Certifying the spin gap of a pentagonal bipyramid in the Hubbard model

The seven sites have one orbital each, and the 15 bonds are 1–2–3–4–5–6, 1–5, 1–6, 1–7, 2–6, 2–7, 3–6, 3–7, 4–6, 4–7 and 5–7. The Hamiltonian is H = −t Σ hᵢⱼ + U Σ nᵢ↑nᵢ↓, where hᵢⱼ = Σσ (c†ᵢσ cⱼσ + h.c.) hops along a bond. Here t = 1 and U = 2, so energies are in units of t.

For six electrons in this finite lattice model, E(S) is the lowest energy with total spin S. Which spin lies lowest, and by how much?

Bounds are rounded outwards (lower ones down, upper ones up). Gaps and percentages come from the rounded numbers.

The one-electron levels are −4.317, −0.618 (twice), 0, 1.618 (twice) and 2.317, so six free electrons close a shell below a gap of 0.618.

S | multiplets | free electrons | E(S) ≤ (numerical eigenvector)
0 | 490 | −11.11 | −8.6202
1 | 588 | −10.49 | −8.5794
2 | 140 | −8.25 | −6.9663
3 | 7 | −2.32 | −2.3166

The trial states suggest Δ = E(1) − E(0) ≈ 0.0408, but a positive lower bound on Δ needs a lower bound on E(1) above −8.6202. We minimize ⟨H⟩ over moments for which ⟨A†B⟩ is a positive semidefinite matrix, and verify the dual solution in interval arithmetic. The sector enters as ⟨A†Z⟩ = 0 for Z = Σnᵢ − 6 and the total Sᶻ − S and S⁺, which annihilate a multiplet's top state. Moments are averaged over the 20 permutations of the sites that preserve H. Rung 0 draws A and B from 1, cᵢσ, nᵢ, nᵢ↑nᵢ↓, cᵢ↑cᵢ↓ and the spins Sᵢ, and each later rung adds a family, all together with adjoints, spin-rotated images and i ↔ j.

rung | added | moments | seconds | E(0) ≥ | E(1) ≥ | Δ ≥ | Δ ≤
0 | – | 29 and 49 | 0.06 | −10.9460 | −10.4874 | −1.8672 | 2.3666
1 | nᵢ↓cᵢ↑ on the 7 sites | 38 and 67 | 0.06 | −9.4218 | −9.0271 | −0.4069 | 0.8424
2 | Sᶻᵢcⱼ↑ + S⁻ᵢcⱼ↓ on the 15 bonds | 85 and 168 | 0.2 | −8.9535 | −8.8138 | −0.1936 | 0.3741
3 | Sᶻᵢcₖ↑ + S⁻ᵢcₖ↓ on the 6 pairs i, k two bonds apart | 111 and 233 | 0.3 | −8.7527 | −8.6753 | −0.0551 | 0.1733
4 | nᵢcⱼ↑ on the 15 bonds | 179 and 381 | 0.8 | −8.7475 | −8.6649 | −0.0447 | 0.1681
5 | c†c and cc on all 21 pairs (the D, Q and G conditions) | 208 and 450 | 1.2 | −8.6861 | −8.6215 | −0.0013 | 0.1067
6 | c†ⱼ↓cᵢ↑cᵢ↓ on the 15 bonds | 287 and 617 | 2.1 | −8.6773 | −8.6142 | 0.0060 | 0.0979

Rung 6 is the first to prove Δ > 0, and the last bracket is 225% as wide as the expected gap. For the other spins, rung 0 without the condition on S⁺ gives E(S) ≥ −8.2513 for all S ≥ 2. So the ground state is a singlet, and these bounds put every other spin at least 0.0060 higher. Here the sectors are small enough for verified Cholesky factorizations of H − E. With the numerical eigenvectors they give −8.6203 ≤ E(0) ≤ −8.6202 and −8.5795 ≤ E(1) ≤ −8.5794, so 0.0407 ≤ Δ ≤ 0.0409. The differences of each rung's two lower bounds, 0.3947, 0.1397, 0.0774, 0.0826, 0.0646 and 0.0631 from rung 1 on, are only estimates. At rung 6, a rotation-invariant mixture with only ⟨S²⟩ ≥ 2 has 287 moments and gives E(1) ≥ −8.6434, a loss of 0.0292. Keeping Sᶻ = 1 but dropping the condition on S⁺ gives −8.6144, a loss of 0.0002.

Some uncertified moments at rung 6, beside the symmetry-averaged trial states', are:

moment | S = 0, optimum | S = 0, trial | S = 1, optimum | S = 1, trial
⟨Sᶻ₁⟩ | 0.000 | 0.000 | 0.096 | 0.097
⟨Sᶻ₆⟩ | 0.000 | 0.000 | 0.259 | 0.259
⟨h₁₂⟩ | 0.842 | 0.848 | 0.845 | 0.849
⟨h₁₆⟩ | 0.590 | 0.591 | 0.592 | 0.593
electrons per orbital at −0.618 | 1.462 | 1.461 | 1.456 | 1.461
electrons per orbital at 0.000 | 0.987 | 1.000 | 1.000 | 1.000
electrons per orbital at 1.618 | 0.050 | 0.043 | 0.049 | 0.044
electrons per orbital at 2.317 | 0.017 | 0.017 | 0.013 | 0.012

For other values of U the first rungs give these lower bounds on Δ.

U | E(0) ≤ | E(1) ≤ | difference | rung 1 | rung 2 | rung 3 | rung 4 | rung 5 | rung 6
−8 | −27.987 | −22.880 | 5.107 | 3.606 | 3.763 | 4.066 | 4.180 | 4.605 | 4.670
−2 | −14.361 | −12.996 | 1.365 | 0.936 | 0.967 | 1.141 | 1.186 | 1.311 | 1.327
1 | −9.716 | −9.454 | 0.262 | 0.115 | 0.172 | 0.228 | 0.235 | 0.250 | 0.253
4 | −7.375 | −7.264 | 0.111 | −0.804 | −0.316 | −0.109 | −0.095 | −0.021 | −0.003
8 | −5.979 | −5.799 | 0.180 | −1.092 | −0.375 | −0.169 | −0.124 | −0.065 | −0.034
16 | −4.821 | −4.662 | 0.159 | −1.147 | −0.421 | −0.245 | −0.151 | −0.116 | −0.081